BC₃²²⁺ as a trapezoid, lowest π state: a lower bound from the local energy of a combination of Slater functions

An electron moves around these fixed nuclei, with positions (x, y, z) in bohr:
  1: charge 5 at (−0.34, 0.391, 0)
  2: charge 6 at (−0.34, −0.309, 0)
  3: charge 6 at (0.269, 0.741, 0)
  4: charge 6 at (0.269, −0.659, 0)
E is the lowest level that is odd in z. In atomic units, without the constant repulsion between the nuclei, H = −∇²/2 + V, where V is the sum over the nuclei of −(charge)/(distance from the nucleus). The lowest such state is χ = z times a positive function, as it has no nodes beyond those that its symmetry forces. Since ∇²χ = 0, ∇²(χf) = χΔf, where Δf = ∇²f + 2∇χ·∇f/χ.
A variational calculation with many Gaussians gives E ≈ −23.39 (computed). The task is to prove a lower bound without a basis set.

Terms that are alike share a coefficient, and are written as sums:
  Σ is over all the nuclei
  Σ_A is over nucleus 1
  Σ_B is over nucleus 2
  Σ_C is over nucleus 3
  Σ_K is over the pair (1, 2), 0.70 apart
  Σ_M is over the pair (2, 4), 0.70 apart
  Σ_N is over the pair (3, 4), 1.4 apart
Inside a sum, a is the electron's distance from the first nucleus and b from the second. So |∇a| = 1 and Δa = 4/a, and c = ∇a·∇b is the cosine of the angle between the directions to the two nuclei. Also r² = x² + y² + z².

For a positive function P, which may have cusps but no kink across a surface, the local energy of φ = χP is
  W = Hφ/φ = V − ΔP/(2P).
For any state ψ of this symmetry, integration by parts gives ⟨ψ|H − W|ψ⟩ = ∫|∇ψ − ψ∇φ/φ|²/2 ≥ 0, so E ≥ inf W (Barta's inequality). If P is a linear combination of fixed functions, W ≥ a given bound is one linear constraint on the coefficients for each point, so the best bound comes from linear programs, and needs no integrals. Only a few constraints are active. Adding a multiple of f to P changes W at the rate ((V − W)f − Δf/2)/P. The sum of these rates, weighted by the active constraints' Lagrange multipliers, is the rate at which the best bound starts to change, so it gives the coefficient's sign. The exception is an f that outgrows P far away, as a negative coefficient would then make P negative. Limits are for ε → 0⁺. Where W diverges, the constraint is that its leading coefficient is not negative, and the rates are those of that coefficient. The rates use the printed coefficients. Multipliers and optimized values are only computed. The multipliers add up to 1, apart from those where W diverges, and negligible ones are left out. “Proved” means that P > 0 and W ≥ the bound were verified for all configurations by interval arithmetic on boxes, with 1/r as a coordinate far away, and with each pole bounded through its coefficient. Proved bounds are rounded down, and the gaps and their percentages come from the bounds and E as printed.

Far away, W tends to −k²/2 if P falls off as exp(−kr), so the bound can only approach E if k ≤ √(−2E) ≈ 6.84. Start with equal orbitals on all the nuclei, P = Σ(exp(−6a)). At a nucleus, W has a pole with coefficient 12/P minus the charge. For one nucleus of each kind:
  nucleus 1: P ≈ 1.030, coefficient 6.650
  nucleus 2: P ≈ 1.030, coefficient 5.650
  nucleus 3: P ≈ 1.016, coefficient 5.811
  nucleus 4: P ≈ 1.016, coefficient 5.811
No pole is negative, and E ≥ −34.3 is proved, which leaves a gap of 11 to the computed E. W is lowest at (0.1, 0, 0), 0.54 from nucleus 2, which is constraint (1).

Each new term comes from a scan of simple ones, with exponents and constants sized from the variational calculation. Every candidate in turn is added, with all the coefficients roughly optimized, and is set aside if that fails or makes them very large. One of the rest is picked by how close its bound comes to the computed E, with a penalty for a long formula. The other candidates shown are sampled afterwards, favouring those that gain, but leaving out any that beat it or nearly tie. Pairs of the candidates shown are tried too, though some may be skipped. A pair is kept only if it looks clearly better than those tried that include the term picked and have no tiny coefficient. The search also tries dropping a term that it added earlier. These tries are reported only when they are adopted.

Round 1. About 150 candidates are tried for a term βf, including these:
  f = Σ_C(exp(−10a)), Δf = Σ_C((100 − 40/a) exp(−10a)).
  f = exp(−6√(0.3 + r²)), Δf = (36r²/(0.3 + r²) + 6r²/((0.3 + r²)√(0.3 + r²)) − 30/√(0.3 + r²)) exp(−6√(0.3 + r²)).
  f = Σ_B(a² exp(−20a)), Δf = Σ_B((10 − 160a + 400a²) exp(−20a)).
  f = Σ_N(ab exp(−5a − 5b)), Δf = Σ_N((4a/b + 4b/a − 10a(3 + c) − 10b(3 + c) + 2c + 50ab(1 + c)) exp(−5a − 5b)).
  f = Σ_B(a exp(−6a)), Δf = Σ_B((4/a − 36 + 36a) exp(−6a)). It outgrows P far away, so β ≥ 0.
  f = Σ_M(ab exp(−3a − 3b)), Δf = Σ_M((4a/b + 4b/a − 6a(3 + c) − 6b(3 + c) + 2c + 18ab(1 + c)) exp(−3a − 3b)). It outgrows P far away, so β ≥ 0.
With all the coefficients optimized again:
  f | rate at (1) | best β | bound
  Σ_C(exp(−10a)) | −0.13 | no gain (meaning under about 1% of what is left to gain)
  exp(−6√(0.3 + r²)) | 8.8 | 2.9 | −29.5
  Σ_B(a² exp(−20a)) | −0.0045 | −130 | −34.0
  Σ_N(ab exp(−5a − 5b)) | 0.073 | 270 | −31.1
  Σ_B(a exp(−6a)) | 1.4 | 2.9 | −32.8
  Σ_M(ab exp(−3a − 3b)) | 0.68 | 9.8 | −32.2
Keep exp(−6√(0.3 + r²)), so that P = Σ(exp(−6a)) + β exp(−6√(0.3 + r²)).
With β = 3, E ≥ −29.5 is proved, which leaves a gap of 6.1.
At the optimum, the active constraint is:
  (1) (0.01, −0.39, 0), 0.36 from nucleus 2: multiplier 1

Round 2. About 150 candidates are tried for a term γf, including these:
  f = Σ_M(b² exp(−6a)), Δf = Σ_M((10 − 24b²/a + 36b² − 24bc) exp(−6a)). It outgrows P far away, so γ ≥ 0.
  f = Σ_M(exp(−6a − 3b)), Δf = Σ_M((−24/a − 12/b + 45 + 36c) exp(−6a − 3b)).
  f = Σ_A(a exp(−10a)), Δf = Σ_A((4/a − 60 + 100a) exp(−10a)).
  f = Σ_K(b exp(−6a)), Δf = Σ_K((4/b − 24b/a + 36b − 12c) exp(−6a)). It outgrows P far away, so γ ≥ 0.
  f = Σ_M((a + b) exp(−3a − 3b)), Δf = Σ_M((4/a + 4/b − 36 − 12a/b − 12b/a + 18a + 18b − 12c + 18ac + 18bc) exp(−3a − 3b)). It outgrows P far away, so γ ≥ 0.
  f = Σ_N((a² − b²) exp(−10a)), Δf = Σ_N((−80a + 40b²/a + 100a² − 100b² + 40bc) exp(−10a)).
With all the coefficients optimized again:
  f | rate at (1) | best γ | bound
  Σ_M(b² exp(−6a)) | −3.5 | no gain
  Σ_M(exp(−6a − 3b)) | 3.7 | 0.25 | −28.6
  Σ_A(a exp(−10a)) | −0.019 | −3.8 | −29.4
  Σ_K(b exp(−6a)) | −0.18 | no gain
  Σ_M((a + b) exp(−3a − 3b)) | 0.98 | 0.95 | −28.9
  Σ_N((a² − b²) exp(−10a)) | −0.00096 | no gain
Keep Σ_M(exp(−6a − 3b)), so that P = Σ(exp(−6a)) + β exp(−6√(0.3 + r²)) + γ Σ_M(exp(−6a − 3b)).
With γ = 0.3 and β = 4, E ≥ −28.7 is proved, which leaves a gap of 5.3.

Round 3. About 150 candidates are tried for a term δf, including these:
  f = Σ_C(a² exp(−6a)), Δf = Σ_C((10 − 48a + 36a²) exp(−6a)). It outgrows P far away, so δ ≥ 0.
  f = Σ_A(a² exp(−20a)), Δf = Σ_A((10 − 160a + 400a²) exp(−20a)).
  f = Σ_M((a² − b²) exp(−10a)), Δf = Σ_M((−80a + 40b²/a + 100a² − 100b² + 40bc) exp(−10a)).
  f = Σ_A(exp(−6a)/(0.5 + a)), Δf = Σ_A((−24/(a(0.5 + a)) + 36/(0.5 + a) − 4/(a(0.5 + a)²) + 12/(0.5 + a)² + 2/(0.5 + a)³) exp(−6a)).
  f = Σ_A(exp(−10a)), Δf = Σ_A((100 − 40/a) exp(−10a)).
  f = exp(−6√(1 + r²)), Δf = (36r²/(1 + r²) + 6r²/((1 + r²)√(1 + r²)) − 30/√(1 + r²)) exp(−6√(1 + r²)).
With all the coefficients optimized again:
  f | best δ | bound
  Σ_C(a² exp(−6a)) | no gain
  Σ_A(a² exp(−20a)) | −110 | −27.6
  Σ_M((a² − b²) exp(−10a)) | no gain
  Σ_A(exp(−6a)/(0.5 + a)) | −0.28 | −28.5
  Σ_A(exp(−10a)) | −0.44 | −28.2
  exp(−6√(1 + r²)) | −8.2 | −28.5
Keep Σ_A(a² exp(−20a)), so that P = Σ(exp(−6a)) + β exp(−6√(0.3 + r²)) + γ Σ_M(exp(−6a − 3b)) + δ Σ_A(a² exp(−20a)).
With δ = −106, γ = 0.6 and β = 4, E ≥ −27.8 is proved, which leaves a gap of 4.4.
The search went further, and tried other values of k, but those steps are left out, as each gained little or was not proved.

In all, P = Σ(exp(−6a)) + 4 exp(−6√(0.3 + r²)) + 0.6 Σ_M(exp(−6a − 3b)) − 106 Σ_A(a² exp(−20a))
gives E ≥ −27.8. The gap is 19% of the binding energy, −E.